Covering a molecule with small reduced density matrices: 8 electrons in 6 orbitals of CoF at 1.53 Å

CoF, with its nuclei 1.53 Å apart along z. We keep 8 electrons in 6 localized ROHF/def2-TZVP orbitals of the triplet, and freeze the other 28. Filled in the mean field: 1 = dyz(Co), 2 = dxy(Co), 3 = sd(Co). Half filled: 4 = d(Co), 5 = dxz(Co). Empty: 6 = s(Co).

H = Σ h_pq E_pq + ½ Σ (pq|rs)(E_pq E_rs − δ_qr E_ps), where E_pq = a_p†a_q + b_p†b_q, and a and b annihilate up and down electrons. Our bounds are for this finite model, defined by these rounded integrals, with h_pq = h_qp, (pq|rs) = (qp|rs) = (rs|pq) and all others zero. All energies are in millihartree.
h11 = −6234, h22 = −6211, h33 = −5606, h44 = −6126, h55 = −6265, h66 = −3343, h34 = −282, h36 = 1189, h46 = −514
(11|11) = 922, (11|22) = 848, (11|33) = 757, (11|44) = 854, (11|55) = 860, (11|66) = 461, (22|22) = 913, (22|33) = 759, (22|44) = 856, (22|55) = 856, (22|66) = 451, (33|33) = 735, (33|44) = 739, (33|55) = 792, (33|66) = 432, (44|44) = 890, (44|55) = 834, (44|66) = 449, (55|55) = 941, (55|66) = 464, (66|66) = 335
(12|12) = 35, (13|13) = 28, (14|14) = 26, (15|15) = 35, (16|16) = 11, (23|23) = 32, (24|24) = 23, (25|25) = 35, (26|26) = 12, (34|34) = 36, (35|35) = 17, (36|36) = 68, (45|45) = 39, (46|46) = 24, (56|56) = 10
(11|34) = 24, (11|36) = −180, (11|46) = 87, (22|34) = 55, (22|36) = −169, (22|46) = 72, (33|34) = 40, (33|36) = −162, (33|46) = 61, (44|34) = 42, (44|36) = −166, (44|46) = 81, (55|34) = 44, (55|36) = −190, (55|46) = 76, (66|34) = 9, (66|36) = −65, (66|46) = 29
(12|35) = 1, (12|45) = 18, (12|56) = 5, (13|14) = 10, (13|16) = −10, (13|25) = −13, (14|16) = −2, (14|25) = −11, (15|23) = 15, (15|24) = −8, (15|26) = −7, (16|25) = 6, (23|24) = −7, (23|26) = −10, (24|26) = 5, (34|36) = −8, (34|46) = −6, (35|45) = 2, (35|56) = −5, (36|46) = −25, (45|56) = 7

We want to raise a lower bound on the energy E of the lowest triplet by treating small clusters of orbitals exactly. Which clusters should they be, and how much does it matter that they agree where they overlap? The variational 2-RDM (two-electron reduced density matrix) lower bound, or bootstrap, is a semidefinite program. Its unknowns are the one- and two-body moments (expectation values), and it minimizes ⟨H⟩ under conditions that the true state meets. The moments that it finds, the minimizer, need not be those of any state. They can be taken real, and averaged over spin rotations and the changes of orbitals' signs that leave H unchanged. For an open shell, averaging over rotations makes the program smaller but the bound weaker. We start with the sum rules ⟨N⟩ = 8, ⟨E_pq N⟩ = 8⟨E_pq⟩ and ⟨S²⟩ = 2, and with ⟨O†O⟩ ≥ 0 for every O that removes two electrons (the P condition), adds two (Q) or moves one (G). At each step we try several further conditions, and keep the cheapest that gains at least two thirds as much as the best.

For orbital 1, say, n1 = E11, m1 = 2 − n1, q1 = n1 − 1, S1 is its spin, and z1, s1 and d1 project on zero, single and double occupation. A configuration lists the number of electrons in each orbital. The upper bound comes from a truncated configuration-interaction (CI) trial state, here CI in the configurations 222110, 112220, 221111, 220112, 221210, 112121, 221012, 111221, 111122, 220211, 110222 and 202211, at −26136.528. Its main configurations, with their weights rounded down, are 222110 87.8%, 112220 3.6%, 221111 2.6%, 220112 2.2%, 221210 2.0%, 112121 0.77%. We build several such states with the help of full CI, which is affordable here, and pick one with a small error. Full CI also guides the search, by showing how much is left to gain. Numbers are computed in floating point unless they are called proved. Proved bounds are rounded outwards. Unproved energies and gains can be off by 1 in their last digit, as we round them so that they add up. Working uses the printed numbers, an expectation value given without working uses the unrounded moments, and a 0 may be a small number rounded.

Step 1. P, Q and G give −26146.872, which leaves a gap of 10.344. We show a few of the moments, rounded, in units of 10⁻⁴. We mostly pick ones that differ a lot from the trial state's, or that a test below depends on.
moment | meaning | trial state | minimizer
d6 | s(Co) doubly occupied | 282 | 600
m2 | holes in dxy(Co) | 475 | 3135
q4 | excess electrons in d(Co) | 552 | 3106
z3 | sd(Co) empty | 240 | 405
S1·S3 | spin correlation of dyz(Co) and sd(Co) | −1 | 303
S2·S6 | spin correlation of dxy(Co) and s(Co) | −46 | −249
E63 | an electron from sd(Co) to s(Co) | 1202 | 1410
Against the trial state, the minimizer changes the terms of H that move no electrons by +23.60. Among the others, it saves most on moving an electron from sd(Co) to s(Co) (−6.67), then a pair from sd(Co) to s(Co) (−5.61), then an electron from sd(Co) to d(Co) (−4.65).

Erdahl's T1 condition is ⟨O†O + OO†⟩ ≥ 0 for any sum O of products of three annihilators. The three-body terms cancel. T2 is like T1, but for products of a creator followed by two annihilators. The negative eigenvalues of the whole T1 matrix, over spin orbitals, add up to −2145 in those units, with most weight on products of the orbitals 136 (31%), 356 (24%), 146 (15%) and 236 (14%). Those of T2 add up to −14983, led by 1†36 (5%), 6†16 (5%), 3†36 (5%) and 6†26 (5%).

To find the numbered tests, we scan thousands of simple inequalities at the minimizer, and pick a few that it breaks, favouring short ones with a large estimated gain.

(1) The spin of s(Co) can't pair fully with dxy(Co), d(Co) and dxz(Co) at once. They have spin j ≤ 3/2, and its product with a spin ½ is at least −(j + 1)/2. So S6·(S2 + S4 + S5) ≥ −(5/4) s6.
⟨(5/4) s6 + S2·S6 + S4·S6 + S5·S6⟩ = (5/4)(385) + (−249) + (−315) + (−223) ≈ −306, which is impossible. The trial state gives 146.

(2) The spin of dyz(Co) can couple to sd(Co) only while that holds one electron, and S1·S3 is −¾ in a singlet and ¼ in a triplet. So S1·S3 ≤ ¼ s3.
⟨¼ s3 − S1·S3⟩ = ¼(679) − 303 ≈ −133, which is impossible. The trial state gives 135.

We can ask that a few orbitals have a positive reduced density matrix, with only the electron numbers and spins that the other orbitals can complete. Its higher moments are new unknowns, shared with any other condition on those orbitals.
A condition's cost is its number of Lagrange multipliers: one for an equation or inequality, and r(r + 1)/2 for each spin block with r rows, which makes 2034 for P, Q and G. Its least eigenvalue is that of its matrix at the current minimizer, in the moments' units, with a row for each distinct product of operators. Its gain is the rise in the bound when we add it and solve again. A density matrix has a row for each allowed state. Higher moments are chosen to make the least eigenvalue as large as possible, even where kept conditions share them.
We rank the small sets of orbitals by an estimate of their gain, and try the leading ones and a few others. Once we have kept two sets of four orbitals, we rank only sets of three, and try a set of four only if a test points to it or it was a runner-up in the last step.
condition | cost | least eigenvalue | gain
density matrix of {1,3} | 14 | −66 | 0.265
density matrix of {1,2,6} | 77 | 0.01 | 0.000
density matrix of {1,3,4} | 77 | −30 | 0.819
density matrix of {1,3,6} | 77 | −34 | 0.749
density matrix of {3,5,6} | 77 | −17 | 1.623
density matrix of {1,2,3,5} | 426 | −16 | 1.878
density matrix of {1,3,4,6} | 426 | −16 | 4.469
density matrix of {2,4,5,6} | 426 | −4.9 | 1.164
We keep the density matrix of {1,3,4,6}, and the gap falls to 5.875.

T2′ extends T2 by letting each of its two squares add its own single annihilators, on any of the same orbitals, to O. Braces limit O to some orbitals. Doublet or quartet limits O to that spin. An independent density matrix keeps its higher moments to itself, which matters only if it has two or more orbitals in common with another. Three-positivity is ⟨O†O⟩ ≥ 0 for every O with terms of degree one and three, with the three-body moments as new unknowns.
How much of that density matrix was needed? Each of these follows from it, and is tried in its place.
condition | cost | least eigenvalue | gain | part of its gain
T1 on {1,3,4,6} | 220 | −272 | 1.640 | 37%
quartet T2 on {1,3,4,6} | 300 | −106 | 0.303 | 7%
density matrices of {1,3,4}, {1,3,6}, {1,4,6} and {3,4,6} | 308 | −34 | 2.367 | 53%
independent density matrices of {1,3,4}, {1,3,6}, {1,4,6} and {3,4,6} | 308 | – | 2.202 | 49%
T2′ on {1,3,4,6} | 2928 | −453 | 2.321 | 52%
T1 on {1,3,4,6} plus T2′ on {1,3,4,6} | 3148 | – | 2.803 | 63%
three-positivity on {1,3,4,6} | 5732 | −369 | 4.212 | 94%

Step 2.
moment | meaning | trial state | minimizer
m2 | holes in dxy(Co) | 475 | 3302
q4 | excess electrons in d(Co) | 552 | 3437
m2q4 | holes in dxy(Co) times excess electrons in d(Co) | 387 | 3097
S2·S3 | spin correlation of dxy(Co) and sd(Co) | −1 | 231
E51E24 | electrons from dyz(Co) to dxz(Co) and from d(Co) to dxy(Co) | −5 | 1003

(3) An odd number of electrons in d(Co) and s(Co) leaves a net spin. With Y = 2 m2 − q4 − n6 and T = S4 + S6, Y + 2Tz is odd, so its square is at least 1, and averaging over rotations gives 3Y² + 4T² ≥ 3.
⟨Y²⟩ = ⟨1 + 4 m2 + n6 + 8 z2 − s4 + 2 d6 − 4 m2q4 − 4 m2n6 + 2 q4n6⟩ = 10000 + 4(3302) + 1442 + 8(23) − 6449 + 2(468) − 4(3097) − 4(1145) + 2(294) = 2941
⟨T²⟩ = ⟨¾ s4 + ¾ s6 + 2 S4·S6⟩ = ¾(6449) + ¾(505) + 2(−233) = 4749.5
⟨3Y² + 4T² − 3⟩ = 3(2941) + 4(4749.5) − 30000 = −2179, which is impossible. The trial state gives 3747.

(4) The spin of dxy(Co) can couple to sd(Co) only while that holds one electron. So S2·S3 ≤ ¼ s3.
⟨¼ s3 − S2·S3⟩ = ¼(637) − 231 ≈ −72, which is impossible. The trial state gives 135.

condition | cost | least eigenvalue | gain if independent | gain
density matrix of {2,3} | 14 | −36 | – | 0.094
density matrix of {1,2,4} | 77 | 0 | 0.000 | 0.000
density matrix of {2,3,4} | 77 | −26 | 0.548 | 0.601
density matrix of {2,3,6} | 77 | −17 | 0.426 | 0.436
density matrix of {2,4,6} | 77 | −7.5 | 0.193 | 0.204
density matrix of {3,5,6} | 77 | −11 | 0.730 | 0.915
density matrix of {1,2,3,5} | 426 | −9.1 | 1.143 | 1.169
density matrix of {2,3,4,6} | 426 | −12 | 1.335 | 1.361
density matrix of {3,4,5,6} | 426 | −8.3 | 1.857 | 1.878
We keep the density matrix of {3,4,5,6}, and the gap falls to 3.997.

Step 3.
moment | meaning | trial state | minimizer
m2 | holes in dxy(Co) | 475 | 4234
q4 | excess electrons in d(Co) | 552 | 4186
s4 | d(Co) singly occupied | 9363 | 5720
E63 | an electron from sd(Co) to s(Co) | 1202 | 1234
E51E24 | electrons from dyz(Co) to dxz(Co) and from d(Co) to dxy(Co) | −5 | 1300

The negative eigenvalues of T1 add up to −102, led by 236 (48%), 246 (19%), 366 (9%) and 356 (9%). Those of T2 add up to −2138, led by 2†36 (12%), 1†36 (10%), 3†23 (7%) and 3†13 (4%).

condition | cost | least eigenvalue | gain if independent | gain
density matrix of {1,2,3} | 77 | 0.09 | 0.000 | 0.000
density matrix of {1,2,4} | 77 | 0.03 | 0.000 | 0.000
density matrix of {1,2,5} | 77 | 0.11 | – | 0.000
density matrix of {2,5,6} | 77 | −0.12 | 0.003 | 0.004
density matrix of {2,3,4,6} | 426 | −4.0 | 0.705 | 0.735
We keep the density matrix of {2,3,4,6}, and the gap falls to 3.262.

In one more step we solve with 5 conditions, but the one that we would keep narrows the gap by under 1%. We stop without it.

These three additions cost 1278. Leaving out each addition in turn would lose 0.827, 1.252 and 0.735. For comparison, P, Q and G would leave 5.964 with the density matrices of all triples at a cost of 1540, or 7.847 with all of T1 at a cost of 2695, or 1.153 with all of T2′ at a cost of 30201.

For the member of the multiplet with Sz = S, which S₊ annihilates, instead of the average over rotations, P, Q and G alone would cost 5772 and leave an energy gap of 3.896.

For the conditions that we kept, the Lagrange multipliers write H as a constant plus terms with nonnegative expectation values (a sum-of-squares certificate, too long to print). Rounding them and the trial state, checking in exact arithmetic and rounding the result outwards proves −26139.790 ≤ E ≤ −26136.528.
Evaluating the certificate in the trial state shows where the remaining gap is, rounded so as to add up: 1.221 in Q, 1.148 in G, 0.283 in the density matrix of {1,3,4,6}, 0.356 in the density matrix of {3,4,5,6} and 0.254 in the density matrix of {2,3,4,6}. The other condition has under 0.001. Full CI gives −26136.891, so 0.363 of the gap is the trial state's own error.